Weighted Anderson clusters for a spin-½ Heisenberg strip with four sites, two triangles and one pendant spin per cell

Each cell n ∈ ℤ has spins aₙ, bₙ, cₙ and dₙ of length ½ (ħ = 1), and

H = Σₙ [aₙ·bₙ + 0.5 (aₙ·cₙ + aₙ·dₙ + cₙ·aₙ₊₁ + dₙ·aₙ₊₁ + cₙ·dₙ)].

Bound the ground-state energy per cell, e, by sharing each coupling among its copies in a finite cluster, equally and then optimally.

Gaps come from the printed, rounded bounds.

If the translates of K add up to H, then e is at least K's lowest level. All bounds are verified and rounded outwards. On the consecutive sites a₁, b₁, c₁, d₁, a₂ (written a₁…a₂), equal shares give

K = a₁·b₁ + (1/2) (a₁·c₁ + a₁·d₁ + c₁·a₂ + d₁·a₂ + c₁·d₁).

The sectors of K begin at −1.2485 for total spin ½ (5 multiplets), −0.552 for 3/2 (4) and 0.875 for 5/2 (1). The lowest is a root of 512λ³ + 704λ² + 24λ − 71. So e ≥ −1.249.

On d₁…a₃, equal shares give

K = a₂·b₂ + (1/2) (a₂·c₂ + a₂·d₂ + c₂·a₃ + c₂·d₂) + (1/4) (d₁·a₂ + d₂·a₃).

The sectors of K begin at −1.213 for total spin 0 (5 multiplets), −1.251 for 1 (9), −0.634 for 2 (5) and 0.875 for 3 (1). So e ≥ −1.251.

The lowest multiplet has ⟨d₁·a₂⟩ = −0.15 and ⟨d₂·a₃⟩ = 0.15. To first order, moving part of a positive coupling to a copy with a higher mean raises the level. Optimizing and rounding gives

K = a₂·b₂ + 0.5 a₂·c₂ + 0.5 a₂·d₂ + 0.5 c₂·a₃ + 0.1 d₁·a₂ + 0.4 d₂·a₃ + 0.5 c₂·d₂.

The sectors of K begin at −1.201 for total spin 0, −1.2255 for 1, −0.581 for 2 and 0.875 for 3. So e ≥ −1.226.

Matrix-product states of bond dimension χ give e ≤ −1.124999 (χ = 2 to 48). For 2 of the 4 clusters tried, picked by their results, the table has the lower bound with equal shares, that level's total spin, and the bound with optimized shares. A gap is the distance to −1.124999 as a fraction of |e| ≈ 1.124999.

cluster | spins | states | equal shares | total spin | gap | optimized | gap | time
a₁…a₂ | 5 | 32 | −1.249 | ½ | 11% | −1.249 | 11% | 0.02 s
a₁…b₂ | 6 | 64 | −1.125 | 0 | < 0.001% | −1.125 | < 0.001% | 0.02 s

So −1.125 ≤ e ≤ −1.124999. The lower bound comes from the row a₁…b₂, by a separate certificate that is not printed.

The best trial state, averaged over n, has ⟨aₙ·bₙ⟩ = −0.750, ⟨aₙ·cₙ⟩ = 0.000, ⟨aₙ·dₙ⟩ = 0.000, ⟨cₙ·aₙ₊₁⟩ = 0.000, ⟨dₙ·aₙ₊₁⟩ = 0.000 and ⟨cₙ·dₙ⟩ = −0.750 (uncertified).

With coupling J on aₙ·cₙ, aₙ·dₙ, cₙ·aₙ₊₁, dₙ·aₙ₊₁ and cₙ·dₙ, the cluster d₁…a₃ has these rounded best shares. The upper bounds use χ ≤ 16.

J | equal-share bound | shares of dₙ·aₙ₊₁ | e ≥ | e ≤
0.25 | −0.983 | 0.05, 0.2 | −0.964 | −0.937
0.75 | −1.558 | 0.25, 0.5 | −1.537 | −1.312
1 | −1.897 | 0.3, 0.7 | −1.879 | −1.49999
1.5 | −2.630 | 0.6, 0.9 | −2.616 | −2.028